Ternary alloy on the square lattice: how to share the energy among clusters

The infinite square lattice consists of the integer points (x, y), with metric R² = x² + y². Each site holds an atom X, Y or Z. An X or Y has the energy −μ, and a pair of them has V, labelled by its symmetry class and species. Z has no energy.

class | R² | example | pairs per site
1 | 1 | (0,0) to (1,0) | 2

Bound the ground-state energy per site, E₀, for (V₁_XX, V₁_YY, V₁_XY, μ_X, μ_Y) = (5, 4, 1, 3, 3), (5, 5, 5, 13, 11) and (4, 3, −2, 3, 4).

With θ and P the fractions of sites and of ordered pairs that hold those species, the energy per site is E = 2V₁_XX P₁_XX + 2V₁_YY P₁_YY + 4V₁_XY P₁_XY − μ_X θ_X − μ_Y θ_Y. If a cluster's energy ε averages to E over its symmetry images, then E₀ ≥ min ε. Equal shares divide each coefficient by the number of such terms in the cluster. Optimized shares, from a linear program, move weight between terms that are congruent under the lattice's symmetries. Consistent marginals also allow differences of congruent products that are not in H, which average to zero too. Every bound is checked exactly on all states. The clusters need not be nested, and a site's letter also stands for its value.

sites | cluster | terms in θ_X, θ_Y, P₁_XX, P₁_YY, P₁_XY | states up to symmetry
4 | a (0,0), b (1,0), c (0,1), d (1,1) | 4, 4, 4, 4, 8 | 21
5 | a (0,−1), b (−1,0), c (0,0), d (1,0), e (0,1) | 5, 5, 4, 4, 8 | 63
6 | a (0,0), b (1,0), c (2,0), d (0,1), e (1,1), f (2,1) | 6, 6, 7, 7, 14 | 216
8 | a (0,0), b (1,0), c (2,0), d (0,1), e (2,1), f (0,2), g (1,2), k (2,2) | 8, 8, 8, 8, 16 | 954

The 4-site cluster can be checked by hand. The table below lists its states up to symmetry, with their sums of the terms in θ_X, θ_Y, P₁_XX, P₁_YY, P₁_XY, and their energies.
For (5, 4, 1, 3, 3), equal shares for (θ_X, θ_Y, P₁_XX, P₁_YY, P₁_XY) are (−3/4, −3/4, 5/2, 2, 1/2), which gives ε₁ ≥ −3/2.
For (5, 5, 5, 13, 11), equal shares are (−13/4, −11/4, 5/2, 5/2, 5/2), which gives ε₂ ≥ −13/2.
For (4, 3, −2, 3, 4), equal shares are (−3/4, −1, 2, 3/2, −1), which gives ε₃ ≥ −15/2.

abcd | sums of its terms | 4ε₁ | 4ε₂ | 4ε₃
ZZZZ | 0, 0, 0, 0, 0 | 0 | 0 | 0
ZZZX | 1, 0, 0, 0, 0 | −3 | −13 | −3
ZZZY | 0, 1, 0, 0, 0 | −3 | −11 | −4
ZZXX | 2, 0, 1, 0, 0 | 4 | −16 | 2
ZZXY | 1, 1, 0, 0, 1 | −4 | −14 | −11
ZZYY | 0, 2, 0, 1, 0 | 2 | −12 | −2
ZXXZ | 2, 0, 0, 0, 0 | −6 | −26 | −6
ZXXX | 3, 0, 2, 0, 0 | 11 | −19 | 7
ZXXY | 2, 1, 0, 0, 2 | −5 | −17 | −18
ZXYZ | 1, 1, 0, 0, 0 | −6 | −24 | −7
ZXYX | 2, 1, 1, 0, 1 | 3 | −17 | −6
ZXYY | 1, 2, 0, 1, 1 | 1 | −15 | −9
ZYYZ | 0, 2, 0, 0, 0 | −6 | −22 | −8
ZYYX | 1, 2, 0, 0, 2 | −5 | −15 | −19
ZYYY | 0, 3, 0, 2, 0 | 7 | −13 | 0
XXXX | 4, 0, 4, 0, 0 | 28 | −12 | 20
XXXY | 3, 1, 2, 0, 2 | 12 | −10 | −5
XXYY | 2, 2, 1, 1, 2 | 10 | −8 | −8
XYYX | 2, 2, 0, 0, 4 | −4 | −8 | −30
XYYY | 1, 3, 0, 2, 2 | 8 | −6 | −11
YYYY | 0, 4, 0, 4, 0 | 20 | −4 | 8

For (5, 4, 1, 3, 3), take species Y where x + y ≡ 0 mod 2; otherwise species Z (2-site √2×√2 cell). Its moments (θ_X, θ_Y, P₁_XX, P₁_YY, P₁_XY) are (0, 1/2, 0, 0, 0), so E₀ ≤ −3/2. The table gives a lowest state of each cluster under equal shares, and its lower bounds. Gaps, in brackets, are relative to the ordering energy (a uniformly random configuration’s energy minus this one’s), 4/9 + 3/2 = 35/18. Consistent marginals gain nothing over optimized shares on these clusters. An entry “same” repeats the bound to its left.

sites | lowest state | equal | optimized
4 | ZXXZ | −3/2 | same
5 | XXZXX | −12/5 (46%) | −3/2
6 | ZXZXZX | −3/2 | same
8 | ZXZXXZXZ | −3/2 | same

So E₀ = −3/2. On 5 sites equal shares pick XXZXX, which, averaged over the cluster's symmetries, gives ⟨cˣ⟩ = 0 but ⟨aˣ⟩ = 1 (aˣ is 1 if a holds X, and otherwise 0), although these are congruent.

For (5, 5, 5, 13, 11), take species X where x + y ≡ 0 mod 2; otherwise species Z (2-site √2×√2 cell). Its moments are (1/2, 0, 0, 0, 0), so E₀ ≤ −13/2. Gaps, in brackets, are relative to the ordering energy, −32/9 + 13/2 = 53/18. Consistent marginals gain nothing over optimized shares on these clusters.

sites | lowest state | equal | optimized
4 | ZXXZ | −13/2 | same
5 | XXZXX | −52/5 (132%) | −13/2
6 | ZXZXZX | −13/2 | same
8 | ZXZXXZXZ | −13/2 | same

So E₀ = −13/2.

For (4, 3, −2, 3, 4), take species Y where x + y ≡ 0 mod 2; otherwise species X (2-site √2×√2 cell). Its moments are (1/2, 1/2, 0, 0, 1/2), so E₀ ≤ −15/2. Gaps, in brackets, are relative to the ordering energy, −5/3 + 15/2 = 35/6. Consistent marginals gain nothing over optimized shares on these clusters.

sites | lowest state | equal | optimized
4 | XYYX | −15/2 | same
5 | YYXYY | −39/5 (5.1%) | −15/2
6 | XYXYXY | −15/2 | same
8 | XYXYYXYX | −15/2 | same

So E₀ = −15/2. On 5 sites equal shares pick YYXYY, which gives ⟨aˣcʸ⟩ = 0 but ⟨aʸcˣ⟩ = 1.

The linear programs for the two largest clusters took 0.09 s on 6 sites and 0.3 s on 8 sites.